Bounds on the magnetization curve of the spin-1/2 Heisenberg antiferromagnet on the centred pyrochlore lattice, J = (1, 1/2)

Spins 1/2 sit on the infinite centred pyrochlore lattice (an extra site inside every tetrahedron). Its 3D cell has six sites (A1 to A4, B1, B2), and A2(0,1,0) is A2 shifted by (0,1,0) cells. Each cell's 20 bonds form two symmetry classes:
class 1, J₁ = 1: A1–A2, A1–A2(0,1,0), A1–A3, A1–A3(1,0,0), A1–A4, A1–A4(0,0,−1), A2–A3, A2–A3(1,−1,0), A2–A4, A2–A4(0,−1,−1), A3–A4, A3–A4(−1,0,−1) (making a connected net)
class 2, J₂ = 1/2: A1–B1, A1–B2, A2–B1(0,−1,0), A2–B2, A3–B1(−1,0,0), A3–B2, A4–B1(0,0,1), A4–B2 (spokes, making a connected net)
H = Σ J Sᵢ·Sⱼ − h Σ Sᶻᵢ counts each bond once, with ħ = 1. Bound the ground-state energy per site e at every h ≥ 0, and the field h* at which all spins become polarized.

Decimal bounds and ranges are rounded outwards (lower ends down, upper ends up), the cone's coefficient of sin²θ up and its highest h down. Gaps come from the rounded bounds.

Let c₁, c₂ be the mean of ⟨S·S⟩ over each class, and m that of ⟨Sᶻ⟩, which by site letter is m = (2/3)m(A) + (1/3)m(B). Then e = 2c₁ + (2/3)c₂ − hm. A piece with total spin T has Tᶻ ≤ T, so any rising line under its levels, plotted against T, is an operator inequality in Tᶻ. Averaged over the piece's symmetry copies, it holds for these means in any state. S₁, S₂, … are a piece's spins as listed, and a sum of spins shares its letter with its quantum number.

The bond A1–A2 has levels −3/4, 1/4 at T = 0, 1, so c₁ ≥ max[−3/4, 2m(A) − 3/4].
The bond A1–B1 likewise gives c₂ ≥ max[−3/4, m(A) + m(B) − 3/4].
(a) On the 5-site simplex {A1, A2, A3, A4, B2}, T = S₁+…+S₅ gives (the sum of all pairs' products among S₁, S₂, S₃, S₄, S₅) = (1/2)T(T+1) − 15/8. Its lowest level for each T is −3/2, 0, 5/2 at T = 1/2, 3/2, 5/2, and Tᶻ averages to 4m(A) + m(B). So
  6c₁ + 4c₂ ≥ max[−3/2, 6m(A) + (3/2)m(B) − 9/4, 10m(A) + (5/2)m(B) − 15/4].
(b) On the 5-site simplex {B1, A1, A2(0,1,0), A3(1,0,0), A4(0,0,−1)}, K = S₂+S₃+S₄+S₅ and T = S₁+K give −2S₁·K + S₂·S₃ + S₂·S₄ + S₂·S₅ + S₃·S₄ + S₃·S₅ + S₄·S₅ = −T(T+1) + (3/2)K(K+1) − 3/4. Its lowest level for each T is −3/2, −3/2, −1/2 at T = 1/2, 3/2, 5/2, and Tᶻ averages to 4m(A) + m(B). So
  6c₁ − 8c₂ ≥ max[−3/2, 4m(A) + m(B) − 3].

Minimizing e under these, with c₁ ≤ 1/4, c₂ ≤ 1/4, |m(A)| ≤ 1/2 and |m(B)| ≤ 1/2, gives a broken line:
h | optimal c₁, c₂ | optimal m(A), m(B) | e ≥
0 to 5/2 | −1/4, 0 | 0, 1/2 | −1/2 − (1/6)h
5/2 to 9/2 | −1/12, 1/8 | 1/4, 1/2 | −1/12 − (1/3)h
above 9/2 | 1/4, 1/4 | 1/2, 1/2 | 2/3 − (1/2)h
As e is concave in h, and its slope is at least −1/2, only the corners need proof, each by a positive combination of the inequalities:
  h = 0: e = (5/9)(3c₁ + 2c₂) + (1/9)(3c₁ − 4c₂) ≥ −5/12 − 1/12 = −1/2
  h = 5/2: e = (5/12)(−m(B)) + (5/36)(12c₁ + 8c₂ − 12m(A) − 3m(B)) + (1/9)(3c₁ − 4c₂) ≥ −5/24 − 5/8 − 1/12 = −11/12
  h = 9/2: e = (3/4)(−m(B)) + (5/36)(12c₁ + 8c₂ − 20m(A) − 5m(B)) + (1/18)(6c₁ − 8c₂ − 4m(A) − m(B)) ≥ −3/8 − 25/24 − 1/6 = −19/12

Trial states give upper bounds. In the cone state the spins have azimuth 0° at A1, 150° at A2, 210° at A3, 30° at A4, 255° at B1, 255° at B2, advancing by 45°, 0° and 315° per cell along the axes, and one polar angle θ. So e ≤ −0.177 sin²θ + (2/3) cos²θ − (1/2)h cos θ, which is least at cos θ ≈ 0.2963 h, up to 1.
State 1 has A1 and A2 down and the rest up: c₁ = −1/12, c₂ = 0 and m = 1/6, so e ≤ −1/6 − (1/6)h.
State 2 has A1 down and the rest up: c₁ = 0, c₂ = 1/8 and m = 1/3, so e ≤ 1/12 − (1/3)h.
State 3 has all spins up: c₁ = 1/4, c₂ = 1/4 and m = 1/2, so e ≤ 2/3 − (1/2)h.

The pieces are added one at a time below. Gaps are relative to 0.177, the size of the trial energy at h = 0. The last column is what the inequalities allow once e is at most the trial energy, before that is rounded.
h | e ≥ from bonds | with (a) | with (b) | e ≤ | gap | m over its saturated value
0 | −2.000 | −0.667 | −0.500 | −0.177 (cone) | 182% | ≤ 0.60
1 | −2.000 | −0.834 | −0.667 | −0.333 (state 1) | 189% | ≤ 0.72
2 | −2.000 | −1.000 | −0.834 | −0.583 (state 2) | 142% | 0.08 to 0.80
3 | −2.167 | −1.167 | −1.084 | −0.916 (state 2) | 95% | 0.27 to 0.89
4 | −2.334 | −1.500 | −1.417 | −1.333 (state 3) | 47% | 0.55 to 1.00

Above h = 9/2 the lower bound equals the polarized state's energy, so h* ≤ 9/2 = 4.5. The cone is lower than that state up to h = 3.374. Small tilts εu, with u = 1, 0, −1, 0, 0, 0 on A1, A2, A3, A4, B1, B2, do better. As Σ(uᵢ − uⱼ)² is 16 and 4 by class, they change a cell's energy by ε²/2 times hΣSᵢuᵢ² − ΣJSᵢSⱼ(uᵢ − uⱼ)² = h − 9/2, which is negative for h < 9/2. So h* = 9/2 exactly.